Order of two Bloch levels at Y in an orthorhombic lattice with space group Pmn2₁

A particle in the infinite continuum has H = −∇² + V, with

V = −0.1 C₁ + 0.1 C₂ + 0.1 C₃ − 0.05 C₄
C₁ = cos y
C₂ = cos x sin y
C₃ = sin y sin z
C₄ = cos x cos z

The coordinates are the phases bᵢ·r of the cell's reciprocal basis, so ∇² = ∂x² + 0.75∂y² + 1.25∂z², with energies in units of ħ²b₁²/2m. Reciprocal vectors G = (h, j, l) have integer entries, and |G|² = h² + 0.75j² + 1.25l².

At Bloch vector k = (0, 1/2, 0), sector A is even under (x, y, z) → (−x, y, z), and odd under (−x + π, −y, z + π). Sector B is even under (−x, y, z) and (−x + π, −y, z + π). Bound their lowest levels, E_A and E_B, and Δ = E_B − E_A.

Bounds are rounded outwards (lower ones down, upper ones up). Percentages and bounds on Δ come from the printed numbers.

Term by term V ≥ −(0.1×1 + 0.1×1 + 0.1×1 + 0.05×1) = −0.35, and subdividing the cell proves V ≥ v = −0.237.

Sector A has symmetrized waves of kinetic energy 0.1875, 1.1875, 1.4375, …, of which eleven are needed.

function | kinetic energy t | mean square
f₁ = sin(y/2) | 0.1875 | 1/2
f₂ = cos x cos(y/2) | 1.1875 | 1/4
f₃ = cos(y/2) sin z | 1.4375 | 1/4
f₄ = sin(3y/2) | 1.6875 | 1/2
f₅ = cos x sin(y/2) cos z | 2.4375 | 1/8
f₆ = cos x cos(3y/2) | 2.6875 | 1/4
f₇ = cos(3y/2) sin z | 2.9375 | 1/4
f₈ = cos x sin(3y/2) cos z | 3.9375 | 1/8
f₉ = sin(5y/2) | 4.6875 | 1/2
f₁₀ = cos x cos(5y/2) | 5.6875 | 1/4
f₁₁ = cos(5y/2) sin z | 5.9375 | 1/4

C₁f₁ = −(1/2) f₁ + (1/2) f₄
C₂f₁ = (1/2) f₂ − (1/2) f₆
C₃f₁ = (1/2) f₃ − (1/2) f₇
C₄f₁ = f₅
Vf₁ = 0.05 f₁ + 0.05 f₂ + 0.05 f₃ − 0.05 f₄ − 0.05 f₅ − 0.05 f₆ − 0.05 f₇
C₁f₄ = (1/2) f₁ + (1/2) f₉
C₂f₄ = (1/2) f₂ − (1/2) f₁₀
C₃f₄ = (1/2) f₃ − (1/2) f₁₁
C₄f₄ = f₈
Vf₄ = −0.05 f₁ + 0.05 f₂ + 0.05 f₃ − 0.05 f₈ − 0.05 f₉ − 0.05 f₁₀ − 0.05 f₁₁

So f₁ has energy θ = 0.1875 + 0.05 = 0.2375, and squared couplings (after normalization) w₂ = 0.05²/2 = 0.00125, w₃ = 0.05²/2 = 0.00125, w₄ = 0.05² = 0.0025, w₅ = 0.05²/4 = 0.000625, w₆ = 0.05²/2 = 0.00125 and w₇ = 0.05²/2 = 0.00125. Orthogonal to f₁ and f₄, H ≥ t + v ≥ 1.1875 − 0.237 = 0.9505. So E = 0.2311 is a lower bound if the Schur complement of H − E on f₁ and f₄ is nonnegative. Each other function lowers that by at most the product of its couplings over t + v − E, which leaves 1/2 × [[a, b], [b, c]], with
a = 0.0064 − 0.00125/0.7194 − 0.00125/0.9694 − 0.000625/1.9694 − 0.00125/2.2194 − 0.00125/2.4694 ≥ 0.00198
c = 1.4564 − 0.00125/0.7194 − 0.00125/0.9694 − 0.000625/3.4694 − 0.0025/4.2194 − 0.00125/5.2194 − 0.00125/5.4694 ≥ 1.45213
|b| = |−0.05 − 0.00125/0.7194 − 0.00125/0.9694| ≤ 0.05303
As a > 0 and ac ≥ b², E_A ≥ 0.2311. From above, f₁ + u f₄ has energy (0.2375 − 0.1 u + 1.6875 u²)/(1 + u²), and u = 0.034 gives E_A ≤ 0.2358.

Sector B starts at t = 0.1875, 1.1875, 1.4375, …, of which eleven are needed.

function | t | mean square
g₁ = cos(y/2) | 0.1875 | 1/2
g₂ = cos x sin(y/2) | 1.1875 | 1/4
g₃ = sin(y/2) sin z | 1.4375 | 1/4
g₄ = cos(3y/2) | 1.6875 | 1/2
g₅ = cos x cos(y/2) cos z | 2.4375 | 1/8
g₆ = cos x sin(3y/2) | 2.6875 | 1/4
g₇ = sin(3y/2) sin z | 2.9375 | 1/4
g₈ = cos x cos(3y/2) cos z | 3.9375 | 1/8
g₉ = cos(5y/2) | 4.6875 | 1/2
g₁₀ = cos x sin(5y/2) | 5.6875 | 1/4
g₁₁ = sin(5y/2) sin z | 5.9375 | 1/4

C₁g₁ = (1/2) g₁ + (1/2) g₄
C₂g₁ = (1/2) g₂ + (1/2) g₆
C₃g₁ = (1/2) g₃ + (1/2) g₇
C₄g₁ = g₅
Vg₁ = −0.05 g₁ + 0.05 g₂ + 0.05 g₃ − 0.05 g₄ − 0.05 g₅ + 0.05 g₆ + 0.05 g₇
C₁g₄ = (1/2) g₁ + (1/2) g₉
C₂g₄ = −(1/2) g₂ + (1/2) g₁₀
C₃g₄ = −(1/2) g₃ + (1/2) g₁₁
C₄g₄ = g₈
Vg₄ = −0.05 g₁ − 0.05 g₂ − 0.05 g₃ − 0.05 g₈ − 0.05 g₉ + 0.05 g₁₀ + 0.05 g₁₁

Here θ = 0.1875 − 0.05 = 0.1375, and w₂ = 0.05²/2 = 0.00125, w₃ = 0.05²/2 = 0.00125, w₄ = 0.05² = 0.0025, w₅ = 0.05²/4 = 0.000625, w₆ = 0.05²/2 = 0.00125 and w₇ = 0.05²/2 = 0.00125. Keeping g₁ and g₄, with E = 0.132 below 1.1875 − 0.237:
a = 0.0055 − 0.00125/0.8185 − 0.00125/1.0685 − 0.000625/2.0685 − 0.00125/2.3185 − 0.00125/2.5685 ≥ 0.00147
c = 1.5555 − 0.00125/0.8185 − 0.00125/1.0685 − 0.000625/3.5685 − 0.0025/4.3185 − 0.00125/5.3185 − 0.00125/5.5685 ≥ 1.55158
|b| = |−0.05 + 0.00125/0.8185 + 0.00125/1.0685| ≤ 0.04731
As a > 0 and ac ≥ b², E_B ≥ 0.132. From above, g₁ + u g₄ has energy (0.1375 − 0.1 u + 1.6875 u²)/(1 + u²), and u = 0.032 gives E_B ≤ 0.1359.

So far −0.1038 ≤ Δ ≤ −0.0952, which already puts B lower. Now let P project on a sector's n functions of least kinetic energy, listed above or not. Ritz's upper bound ignores the rest. Schur's lower bound keeps the couplings to them, but lowers V to −0.237 among them. Aronszajn's lowers W = V + 0.237 ≥ 0 to WP(PWP)⁻¹PW, and also bounds the second level, which Temple's inequality needs.

sector | n | Ritz (upper) | Schur | Aronszajn | Temple | (upper − best lower)/splitting | time
A | 1 | 0.2375 | 0.2310 | 0.2311 | 0.2261 | 6.4% | 6 ms
A | 4 | 0.2351 | 0.2314 | 0.2315 | 0.2287 | 3.6% | 4 ms
A | 10 | 0.2319847 | 0.2319788 | 0.2319789 | 0.2319568 | 0.0058% | 6 ms
A | 22 | 0.23197961 | 0.23197915 | 0.23197915 | 0.23197642 | 0.00046% | 6 ms
B | 1 | 0.1375 | 0.1315 | 0.1317 | 0.1275 | 5.8% | 6 ms
B | 4 | 0.1355 | 0.1322 | 0.1323 | 0.1302 | 3.2% | 5 ms
B | 10 | 0.1326711 | 0.1326669 | 0.1326670 | 0.1326540 | 0.0041% | 6 ms
B | 22 | 0.13266762 | 0.13266719 | 0.13266719 | 0.13266510 | 0.00043% | 6 ms

Hence −0.09931242 ≤ Δ ≤ −0.09931153, and B is lower. Among all the levels at this k (uncertified), E_A is band 2 and E_B is band 1.

First-order perturbation theory gives Δ = −0.1. Second order gives 0.2375 − 0.00125/1 − 0.00125/1.25 − 0.0025/1.5 − 0.000625/2.25 − 0.00125/2.5 − 0.00125/2.75 ≈ 0.23235 for A, which is provably too high, by about 0.37% of |Δ|. For B it gives 0.1375 − 0.00125/1 − 0.00125/1.25 − 0.0025/1.5 − 0.000625/2.25 − 0.00125/2.5 − 0.00125/2.75 ≈ 0.13235, which is provably too low, by about 0.32% of |Δ|.

Against E_A ≈ 0.231979170 (from a more precise calculation), at n = 10 the Ritz value, 0.231984673, is 0.000005503 too high and the Schur bound, 0.231978897, is 0.000000273 too low. The omitted part of the state has mean kinetic energy 4.6 and mean potential −0.03 (uncertified), where the bound assumes −0.237. Giving every omitted function the least of their kinetic energies, 3.9375, makes the Schur bound 0.231977438, which multiplies its error by 6.3. Using the floor −0.35 instead makes the Schur bound 0.231978734, which multiplies its error by 1.6.